First hole band in a continuum model of twisted bilayer MoTe₂ at 3.7°, with a 2 meV bias

Take a moiré period of 5.5 nm and a mass of 0.6 mₑ, rounded so that a wave p = (h, j), in reciprocal vectors 60° apart, costs 110|p|² = 110(h² + hj + j²) meV. Summing over g = (1, 0), (−1, 1), (0, −1), and with illustrative couplings, one valley's holes see −22 Σ cos(g·r + 90°) + 1 in layer 1 and −22 Σ cos(g·r − 90°) − 1 in layer 2. Tunnelling out of layer 2 multiplies by −24 Σ exp(iq·r), over q = (−1/3, −1/3), (2/3, −1/3), (−1/3, 2/3). Bloch vector k has p = k + G + K in layer 1 and k + G − K in layer 2, with K = (1/3, 1/3). G is any reciprocal vector. With bands E₁(k) ≤ E₂(k) ≤ …, bound the first one's width W and the gap Δ = min E₂ − max E₁, and test whether the band is topological.

Bounds not marked as approximate are rounded outwards (lower ones down, upper ones up), scaled squared distances up and margins down. Percentages and bounds on W and Δ come from the printed numbers.

The potential is at least −58.2 and the tunnelling at most 72 in norm, so H ≥ 110|p|² − 130.2. Using that on the waves beyond a cutoff, in the Schur complement, gives a lower matrix to set against Ritz's. At Γ and ±K, combine each wave with its turns by 120°, which takes (1, 0) to (−1, 1), and by 240°, weighted by 1, ωᵐ and ω²ᵐ, with ω = exp(2πi/3). H conserves this rotation index m, and the waves with |p|² ≤ 1/3 give these small matrices:

k | m | layer: diagonal entry | size of coupling | lowest level ≤ | with more waves
Γ | 0 | 1: 110/3 + 1 − 22 cos 90° = 113/3; 2: 110/3 − 1 − 22 cos 90° = 107/3 | 48 | −11.3 | [−15.6, −15.5]
Γ | 1 | 1: 110/3 + 1 − 22 cos 210° ≈ 56.72; 2: 110/3 − 1 − 22 cos 210° ≈ 54.72 | 24 | 31.7 | [16.6, 16.7]
Γ | 2 | 1: 110/3 + 1 − 22 cos 330° ≈ 18.61; 2: 110/3 − 1 − 22 cos 330° ≈ 16.61 | 24 | −6.4 | [−7.5, −7.4]
K | 0 | 1: 110/3 + 1 − 22 cos 90° = 113/3; 2: −1 | 24√3 | −27.5 | [−33.0, −32.9]
K | 1 | 1: 110/3 + 1 − 22 cos 330° ≈ 18.61 | – | 18.7 | [5.8, 5.9]
K | 2 | 1: 110/3 + 1 − 22 cos 210° ≈ 56.72 | – | 56.8 | [31.5, 31.6]
−K | 0 | 1: 1; 2: 110/3 − 1 − 22 cos 90° = 107/3 | 24√3 | −26.7 | [−32.2, −32.1]
−K | 1 | 2: 110/3 − 1 − 22 cos 330° ≈ 16.61 | – | 16.7 | [4.1, 4.2]
−K | 2 | 2: 110/3 − 1 − 22 cos 210° ≈ 54.72 | – | 54.8 | [30.4, 30.5]

In the whole zone |k| ≤ 1/√3, and one lower matrix serves for all levels below 7 if the omitted waves lie higher:

waves | omitted waves at least | upper − lower for E₁ and E₂ at the corners
24 | 110(√(13/3) − 1/√3)² − 130.2 ≈ 119 | up to about 0.88
42 | 110(√(19/3) − 1/√3)² − 130.2 ≈ 283 | up to about 0.011

The rotations and a mirror with complex conjugation leave 1/6 of the zone, a triangle with corners Γ = (0, 0), K′ = (2/3, −1/3) and K = (1/3, 1/3) (K′ is equivalent to −K). Cut it into cells, and let μ ≤ E₁ be the lower matrix's least eigenvalue. For any point c, μ − 110|k − c|² is concave in k, so its least value at the corners bounds the whole cell. With rounded entries, four triangles give E₁ ≥ −37.7:

corners | μ there | c | 110 × squared distance to c | least difference
Γ, (1/3, −1/6), (1/6, 1/6) | −15.6, −27.4, −27.8 | (0.25, 0.01) | 7.2, 2.6, 2.1 | −30.0
(1/6, 1/6), (1/3, −1/6), K | −27.8, −27.4, −33.0 | (0.33, 0.13) | 2.5, 9.6, 4.7 | −37.7
(1/3, −1/6), (1/2, 0), K | −27.4, −31.1, −33.0 | (0.33, 0.13) | 9.6, 2.7, 4.7 | −37.7
(1/3, −1/6), K′, (1/2, 0) | −27.4, −32.2, −31.1 | (0.59, −0.19) | 6.7, 1.7, 3.0 | −34.1

From above, freeze each cell's lowest state at its centre. Its energy is convex in k, so the corners prove E₁ ≤ −12.1:

corners | frozen state's energy there
Γ, (1/6, −1/12), (1/6, 1/6) | −12.1, −18.3, −24.6
(1/6, −1/12), (1/3, −1/6), (1/6, 1/6) | −19.7, −24.7, −22.1
(1/6, 1/6), (1/3, −1/6), K | −26.9, −17.4, −28.8
(1/3, −1/6), K′, K | −24.3, −24.9, −17.6

E₂ is bounded from below like E₁, after adding to the lower matrix a large multiple of the projector on the centre's lowest state, which has rank one. Conversely, E₁ ≤ −32.9502 at K, E₁ ≥ −15.5748 at Γ and E₂ ≤ −7.4445 at Γ, so Δ ≤ 8.1303 and W ≥ 17.3754. The slack is the distance to that, as a share of it. Now bisect the worst cell repeatedly, each half keeping its parent's bound if that is better. Here the corner values and distances aren't rounded.

triangles, at most | min E₁ ≥ | max E₁ ≤ | min E₂ ≥ | W ≤ | slack | time
4 | −37.4 | −12.1 | −9.8 | 25.3 | 46% | 0.1 s
16 | −32.999 | −15.571 | −7.459 | 17.428 | 0.30% | 0.6 s
64 | −32.9517 | −15.5719 | −7.4588 | 17.3798 | 0.025% | 1.2 s

So 17.3754 ≤ W ≤ 17.3798 and 8.1131 ≤ Δ ≤ 8.1303 meV. The band is isolated, with Δ/W ≥ 0.46, and has m = 0, 0 and 0 at Γ, K and −K. Up to sign, their sum is the Chern number modulo 3, so that is a multiple of 3, perhaps zero.

As the bias (half of which is added to layer 1, and half taken from the last layer) varies from its 2 meV, these are the lowest state's m and the least margin by which it lies below the next:

bias | Γ | K | −K
0 | 0, by 8.1 | 0, by 37 | 0, by 37
5 | 0, by 8.0 | 0, by 40 | 0, by 34
15 | 0, by 7.2 | 0, by 47 | 0, by 28
40 | 0, by 3.2 | 0, by 64 | 0, by 16
80 | 2, by 3.2 | 0, by 85 | 0, by 3.0

So bands 1 and 2 touch at Γ between 40 and 80.